Ground-state bootstrap of two coupled Kerr oscillators with three-photon driving

Bosonic modes a and b have, with no cut-off on the number of quanta,
  H = a†²a² − a†a + b†²b² − b†b − (b†³ + b³) − 0.25(a†b + b†a).
Bound its lowest eigenvalue E₀ on both sides.

Bounds, including derived ones, are rounded outwards (lower ones down, upper ones up). Widths and growth factors come from the printed numbers, and keep two significant digits.

H conserves a†a + b†b modulo 3. Means are taken in a ground state, averaged over all phase rotations that fix H and complex conjugation, so they are real. The equations of motion are
  [a, H] = 2a†a² − a − 0.25b
  [b, H] = 2b†b² − 3b†² − 0.25a − b
Stationarity, ⟨[O, H]⟩ = 0, gives
  O = a†b: −2⟨a†b†a²⟩ + 2⟨b†²ab⟩ − 3⟨ab²⟩ − 0.25⟨a†a⟩ + 0.25⟨b†b⟩ = 0
  O = b³: 6⟨b†b⁴⟩ − 9⟨b†²b²⟩ − 0.75⟨ab²⟩ + 3⟨b³⟩ − 18⟨b†b⟩ − 6 = 0
No operator lowers the ground energy, so ⟨O†[H, O]⟩ ≥ 0:
  O = a: −2⟨a†²a²⟩ + ⟨a†a⟩ + 0.25⟨b†a⟩ ≥ 0
  O = a†: 2⟨a†²a²⟩ + 3⟨a†a⟩ − 0.25⟨b†a⟩ − 1 ≥ 0
  O = b: −2⟨b†²b²⟩ + 3⟨b³⟩ + 0.25⟨b†a⟩ + ⟨b†b⟩ ≥ 0
  O = b†: 2⟨b†²b²⟩ − 3⟨b³⟩ − 0.25⟨b†a⟩ + 3⟨b†b⟩ − 1 ≥ 0
  O = a†a: 0.25⟨b†a⟩ ≥ 0
  O = a†b: 2⟨a†²b†a²b⟩ − 2⟨a†b†²ab²⟩ + 3⟨a†ab³⟩ + 0.25⟨a†b†a²⟩ + 4⟨a†b†ab⟩ − 0.25⟨b†²ab⟩ − 2⟨b†²b²⟩ + 3⟨b³⟩ + 0.25⟨b†a⟩ ≥ 0

For a short certificate, H equals −9.2 + Σ v†Gv, where the positive pivots of G's Gaussian elimination show that it is a sum of squares:
  v = (b†b, b†a, a†b, a†a, 1), G = [0.33, 0.012, 0.056, −0.026, −1.425; 0.012, 0.015, 0, 0.081, −0.16; 0.056, 0, 0.02, −0.081, −0.171; −0.026, 0.081, −0.081, 1, −1.0245; −1.425, −0.16, −0.171, −1.0245, 7.666], pivots ≈ 0.33, 0.015, 0.010, 0.12, 0.16
    v†Gv = a†²a² − 0.017a†b†ab + 0.068(a†b†b² + b†²ab) + 0.33b†²b² − 1.034a†a − 0.4(a†b + b†a) − 2.5b†b + 7.666
  v = (b², ab, b†, a†), G = [0.67, −0.068, −1, −0.099; −0.068, 0.017, 0.099, 0; −1, 0.099, 1.5, 0.15; −0.099, 0, 0.15, 0.034], pivots ≈ 0.67, 0.010, 0.0068, 0.0094
    v†Gv = 0.017a†b†ab − 0.068(a†b†b² + b†²ab) + 0.67b†²b² − (b†³ + b³) + 0.034a†a + 0.15(a†b + b†a) + 1.5b†b + 1.534
So E₀ ≥ −9.2.

By themselves, squares O†O with O above degree 2 add nothing, since their leading terms can't cancel. They count in the rows that impose both ⟨O†O⟩ ≥ 0 and ⟨O†[H, O]⟩ ≥ 0. The table has the least and greatest ⟨H⟩ that the constraints allow, for all O up to a degree, from exactly checked semidefinite duals. The width between them is relative to 1.04, the best upper bound's gain over the best coherent state, whose energy is about −5.374.

constraints | free moments | lower | upper | width | seconds
squares only | 13 | −8.855 | none | — | 0.04
both, degree 2 | 21 | −8.855 | −1.289 | 7.3 | 0.09
both, degree 3 | 52 | −7.186 | −3.136 | 3.9 | 0.3
both, degree 4 | 93 | −6.41697 | −6.184 | 0.22 | 3
both, degree 5 | 145 | −6.41620493 | −6.362 | 0.052 | 21

A trial state with 30 oscillator states a mode gives E₀ ≤ −6.41620491. With constraints left out at degree 4, each bound's distance from the opposite end of the best interval, [−6.41620493, −6.41620491], grows by the factor in brackets:

restriction | lower | upper
O above degree 2 only annihilates | −8.580 (×2800) | −2.213 (×18)
O above degree 2 has at most one creation operator | −8.013 (×2100) | −5.851 (×2.4)
no O above degree 2 mixes modes | −6.479 (×82) | −5.623 (×3.4)
⟨O†[H, O]⟩ ≥ 0 only to degree 3, stationarity kept | −6.4200 (×5.0) | −6.065 (×1.5)
⟨O†O⟩ only to degree 3 | −7.123 (×920) | −4.219 (×9.5)

With ⟨H⟩ at most the trial state's energy, the constraints bound other means, beside uncertified values.

mean of | certified at degree 4 | an optimum with squares only
a†a | [1.133, 1.148] | 1.10
b†b | [3.173, 3.202] | 4.09
a†²a² | [0.369, 0.391] | 0.24
a†b + b†a | [2.715, 2.761] | 2.53
a†b†ab | [3.516, 3.583] | 4.37

The best coherent state, rounded to a = 0.9 and b = 1.8, gives E₀ ≤ −5.370. On the Fock states |1, 2⟩, |1, 5⟩, |1, 8⟩, |2, 1⟩, |2, 4⟩,
  H = [−1, −2√15, 0, −0.5, 0; −2√15, 14, −4√21, 0, −0.25√10; 0, −4√21, 47, 0, 0; −0.5, 0, 0, −1, −2√6; 0, −0.25√10, 0, −2√6, 8],
and the vector (1, 0.59, 0.21, 0.23, 0.12) gives E₀ ≤ −5.67. The ratio ⟨a†²a²⟩/⟨a†a⟩² is in [0.279, 0.305], so the number distribution is narrower than Poisson's. The covariance of a†a and b†b is negative, in [−0.16, −0.01].